Ground-space overlaps and the gap of a 4-state chain with a matrix-product ground state

On an infinite chain with the states |0⟩, |1⟩, |2⟩, |3⟩, Ω has amplitudes ⋯A(s₁)A(s₂)⋯, where
A(0) = [[1,1], [1,1]]
A(1) = [[1,−2], [1,0]]
A(2) = [[1,1], [2,1]]
A(3) = [[1,1], [0,−1]]
In H = Σhᵢ, each h projects 2 adjacent sites on the kernel of their density matrix in Ω. Bound the bulk gap Δ.

All bounds are rounded outwards (lower ones down, upper ones up). Percentages come from the printed bounds.

The entries of A(s₁)A(s₂) give the 2-site states that occur in Ω:
(1,1): 2|00⟩ + 2|01⟩ + 3|02⟩ + |03⟩ − |10⟩ − |11⟩ − 3|12⟩ + |13⟩ + 2|20⟩ + 2|21⟩ + 3|22⟩ + |23⟩ + 2|30⟩ + 2|31⟩ + 3|32⟩ + |33⟩
(1,2): 2|00⟩ − 2|01⟩ + 2|02⟩ − |10⟩ − 2|11⟩ − |12⟩ + 3|13⟩ + 2|20⟩ − 2|21⟩ + 2|22⟩ + 2|30⟩ − 2|31⟩ + 2|32⟩
(2,1): 2|00⟩ + 2|01⟩ + 3|02⟩ + |03⟩ + |10⟩ + |11⟩ + |12⟩ + |13⟩ + 3|20⟩ + 3|21⟩ + 4|22⟩ + 2|23⟩ − |30⟩ − |31⟩ − 2|32⟩
(2,2): 2|00⟩ − 2|01⟩ + 2|02⟩ + |10⟩ − 2|11⟩ + |12⟩ + |13⟩ + 3|20⟩ − 4|21⟩ + 3|22⟩ + |23⟩ − |30⟩ − |32⟩ + |33⟩
They span 4 of 16 dimensions. Products of length 1 span all 2×2 matrices and 2 sites have exactly 4 zero-energy states. So on any longer stretch those differ only by their end indices, and Ω is the infinite chain's only one.

Lower bounds. Let εₘ be the least nonzero level of m consecutive terms with open ends. Terms more than 1 apart commute, so their products are ≥ 0, and ‖h‖ ≤ 1. Squaring the block and adding its translates, as Knabe did, then gives Δ ≥ (mεₘ − 1)/(m − 1). Gosset and Mozgunov's weights j(m + 1 − j) on the terms give (25/21)(ε₄ − 1/5) at m = 4. A semidefinite program also finds a γ for which H² − γH splits into positive m-term pieces and positive distant products, so Δ ≥ γ.
m | largest matrix | εₘ ≥ | Knabe | Gosset–Mozgunov | unknowns in the program | γ | seconds
2 | 64 | 0.4766 | none | none | 78 | 0.334 | 0.05
3 | 256 | 0.4140 | 0.121 | 0.158 | 1830 | 0.3866 | 5
4 | 1024 | 0.3984 | 0.197 | 0.236 | – | not run | 1

The transfer map E(X) = ΣA(s)XA(s)ᵀ is [[4,1,1,7], [4,1,1,1], [4,1,1,1], [6,3,3,3]] on X₁₁,X₁₂,X₂₁,X₂₂. From x(x − 12)(x² + 3x + 6) = 0 its top eigenvalue is λ = 12, with left eigenvector L = [[14,5], [5,12]] and right R = [[2,1], [1,2]]. The next in modulus is 2.45e^(±0.71πi), so the correlation length is 0.629.

Inner products of n-site ground states are entries of Eⁿ:
E²: [[66,27,27,51], [30,9,9,33], [30,9,9,33], [66,21,21,57]]
E³: [[786,273,273,669], [390,147,147,327], [390,147,147,327], [774,279,279,675]]
E⁴: [[9342,3339,3339,8055], [4698,1665,1665,4005], [4698,1665,1665,4005], [9378,3357,3357,8001]]
They fix δ = ‖G_XY G_YZ − G_XYZ‖, where G projects on the zero-energy states of adjacent stretches X, Y, Z. Following Fannes, Nachtergaele and Werner, cover the chain by blocks XY of m terms, s = |X| = |Z| sites apart. Each is at least εₘ(1 − G), and those projectors add up to an operator with gap at least 1 − 2δ. Averaging over the s placements gives Δ ≥ (s/m)εₘ(1 − 2δ):
2+1+2 sites: δ ≤ 0.527, no bound
2+2+2 sites: δ ≤ 0.11, Δ ≥ (2/3)·0.4140·0.78 ≥ 0.215
3+2+3 sites: δ ≤ 0.107, Δ ≥ (3/4)·0.3984·0.786 ≥ 0.234
Nachtergaele's martingale method instead sorts an excitation by the leftmost site Z at which it leaves the ground space. If YZ has n sites and m terms, X is infinite and δ√n < 1, then Δ ≥ εₘ(1 − δ√n)²/m:
∞+2+1 sites: δ ≤ 0.108, δ√3 ≤ 0.188, Δ ≥ 0.4766·0.812²/2 ≥ 0.157
∞+3+1 sites: δ ≤ 0.0145, δ√4 ≤ 0.029, Δ ≥ 0.4140·0.971²/3 ≥ 0.130
∞+4+1 sites: δ ≤ 0.00383, δ√5 ≤ 0.009, Δ ≥ 0.3984·0.991²/4 ≥ 0.0978

One site has density matrix [[72,−2,89,21], [−2,36,6,−8], [89,6,114,22], [21,−8,22,26]]/248. A single mode Σₓe^(ikx)(Oₓ − ⟨O⟩)Ω is orthogonal to Ω, so Δ is at most its energy f/S, where f and S are the Fourier sums over all x of ⟨O₀†HOₓ⟩ and of the connected Cₓ = ⟨O₀†Oₓ⟩. Cₓ and S come from unrounded values. The 9 best distinct bounds from the |s⟩⟨t|, with k the best multiple of π/2 or π/3 for each O:
O | ⟨O⟩ | C₀, C₁, C₂ | f | k | S | Δ ≤
|1⟩⟨0| | −1/124 | 0.290, −1/15376, 0.00632 | 0.2652 + 0.06397 cos k | π | 277/912 | 0.663
|1⟩⟨1| | 9/62 | 477/3844, 0.0157, −0.00479 | 0.1340 + 0.02367 cos k | π/2 | 0.1338 | 1.01
|1⟩⟨2| | 3/124 | 0.459, −0.0115, 0.0126 | 0.472 + 0.0833 cos k | π | 0.510 | 0.763
|1⟩⟨3| | −1/31 | 399/3844, −0.0141, −0.00114 | 0.119 − 0.0164 cos k | 2π/3 | 0.121 | 1.06
|2⟩⟨1| | 3/124 | 0.145, −0.0115, 0.0126 | 0.195 − 0.00188 cos k | π | 0.195 | 1.01
|2⟩⟨3| | 11/124 | 0.0970, −0.00406, −0.00324 | 0.127 − 0.0110 cos k | π/2 | 0.104 | 1.23
|3⟩⟨0| | 21/248 | 0.283, −7/61504, −0.000730 | 0.376 + 0.0480 cos k | π | 0.282 | 1.17
|3⟩⟨2| | 11/124 | 0.452, −0.00406, −0.00324 | 0.601 + 0.0610 cos k | π | 0.453 | 1.20
|3⟩⟨3| | 13/124 | 0.0938, −35/8649, 7/51894 | 0.134 − 0.00618 cos k | π | 0.102 | 1.38
Optimizing a plane wave of one tensor that replaces the A's on 1, 2, 3, 4 sites (12, 48, 192, 768 parameters, 5 s) gives Δ ≤ 0.3900, 0.3886, 0.3885, 0.3885 at k = 13π/16.

So 0.3866 ≤ Δ ≤ 0.3885, a width of 0.49% of the upper bound. Overlapping blocks reach 60% of the upper bound, and the martingale method 40%.